Certified bond orders and charges of a C₁₂H₁₂ dianion with one hexagon in the Hubbard model

The neutral parent is C₁₂H₁₂, with the SMILES [CH2]C([CH2])=Cc1ccccc1C=C. Its 12 carbons, numbered in that order, have one π orbital each, and the 12 bonds are 1–2–3, 4–5–…–12, 2–4 and 5–10. The Hamiltonian is H = −t Σ hᵢⱼ + U Σ nᵢ↑nᵢ↓, where hᵢⱼ = Σσ (c†ᵢσ cⱼσ + h.c.) hops along a bond. Here t = 1 and U = 4, so energies are in units of t.

Consider the lowest state of this finite lattice model with 14 π electrons and total spin S = Sᶻ = 0, or the equal mixture if there are several. We bound its expectation values of 12 local operators X, such as h₁₁,₁₂, n₁, n₁₂↑n₁₂↓ and S₁₁·S₁₂. A bond's order is ⟨hᵢⱼ⟩/2.

Bounds are rounded outwards (lower ones down, upper ones up, after a tiny safety margin that can shift even round values). Ratios and percentages come from the printed numbers.

The Hückel levels are ±2.271, ±1.762, ±1.414, ±1.110, ±0.712 and 0 (twice), so 14 free electrons close a shell below a gap of 0.712. A Lanczos vector of spin 0 over 627,264 determinants shows that the lowest singlet has ⟨H⟩ ≤ −0.7249, against 0.8542 for the best determinant found, a correlation energy of 1.5791. So that singlet's ⟨X⟩ lies between the least and greatest values over all moments that obey its ceiling on ⟨H⟩, make ⟨A†B⟩ a positive semidefinite matrix, and have ⟨A†Z⟩ = 0 for Z = Σnᵢ − 14 and the total Sᶻ and S⁺. They are also invariant under spin rotations and the symmetry (1↔3). A and B run over 1, cᵢσ, nᵢ, nᵢ↑nᵢ↓, cᵢ↑cᵢ↓ and the spins Sᵢ and the families below, together with adjoints, spin-rotated images and i ↔ j.

level | added | moments | ⟨H⟩ ≥ | room under the ceiling | room/correlation energy | seconds for all X
1 | nᵢ↓cᵢ↑ on the 12 atoms | 580 | −2.2046 | 1.4797 | 94% | 4.9
2 | Sᶻᵢcⱼ↑ + S⁻ᵢcⱼ↓ on the 12 bonds | 1190 | −1.3840 | 0.6591 | 42% | 26
3 | c†ᵢσ cⱼσ′ and cᵢσ cⱼσ′ on the 12 bonds | 1843 | −1.3550 | 0.6301 | 40% | 69
4 | stationarity conditions, ⟨[H, A†B]⟩ = 0, true of any eigenstate, for A and B of the form cᵢ↑ or nᵢ↓cᵢ↑ | 1984 | −1.3342 | 0.6093 | 39% | 100

Each end of each interval on ⟨X⟩ has its own verified certificate.

X | free electrons | level 1 | level 2 | level 3 | level 4 | symmetry-averaged trial state
h₁₂ | 1.227 | [−0.07, 1.42] | [0.36, 1.39] | [0.372, 1.376] | [0.458, 1.240] | 1.082
h₂₄ | 0.953 | [−0.74, 1.87] | [−0.17, 1.62] | [−0.128, 1.603] | [0.004, 1.402] | 0.710
h₄₅ | 1.165 | [−0.71, 1.93] | [0.02, 1.75] | [0.051, 1.728] | [0.126, 1.492] | 1.177
h₅₆ | 1.092 | [−0.72, 1.90] | [−0.12, 1.68] | [−0.084, 1.663] | [0.029, 1.451] | 0.777
h₁₁,₁₂ | 1.757 | [−0.58, 2.00] | [0.03, 1.91] | [0.062, 1.896] | [0.147, 1.445] | 1.276
h₁₁,₁₂ − h₂₄ | 0.804 | [−1.74, 2.28] | [−1.07, 1.64] | [−1.038, 1.590] | [−0.847, 1.284] | 0.566
n₁ | 1.600 | [0.75, 1.79] | [0.87, 1.65] | [0.885, 1.636] | [0.955, 1.546] | 1.339
n₁₂ | 1.100 | [0.52, 2.00] | [0.72, 1.83] | [0.732, 1.804] | [0.881, 1.571] | 1.078
n₁↑n₁↓ | 0.640 | [−0.01, 0.80] | [0.00, 0.66] | [0.001, 0.644] | [0.029, 0.554] | 0.354
n₁₂↑n₁₂↓ | 0.302 | [−0.01, 1.00] | [−0.01, 0.84] | [−0.001, 0.805] | [0.011, 0.577] | 0.133
S₅·S₁₀ | −0.091 | [−0.73, 0.73] | [−0.55, 0.18] | [−0.531, 0.176] | [−0.491, 0.166] | −0.075
S₁₁·S₁₂ | −0.289 | [−0.75, 0.75] | [−0.73, 0.21] | [−0.718, 0.201] | [−0.621, 0.192] | −0.467

No level proves that bond 11–12 has a higher order than 2–4, that the interaction lowers ⟨n₁₂↑n₁₂↓⟩, that the interaction lowers ⟨S₁₁·S₁₂⟩, that atom 1 has a negative π charge or that atom 12 has a negative π charge, as in the trial state. Subtracting level 4's intervals of h₁₁,₁₂ and h₂₄ would give [−1.255, 1.441], 1.27 times as wide as bounding the difference itself. Stationarity narrows the intervals by 7% for S₅·S₁₀ up to 36% for n₁₂.

A worse trial state raises the ceiling. At level 3 the interval for h₂₄ then grows like this:

ceiling raised by | room | interval | width/√room
0 | 0.6301 | [−0.128, 1.603] | 2.2
0.6 | 1.2301 | [−0.583, 1.815] | 2.2
2 | 2.6301 | [−1.249, 1.999] | 2.0
9 | 9.6301 | [−2.001, 2.001] | 1.3

From the first row to the third, the width goes as the room to the power 0.44, near the ½ expected if the least energy at fixed ⟨X⟩ is quadratic in ⟨X⟩.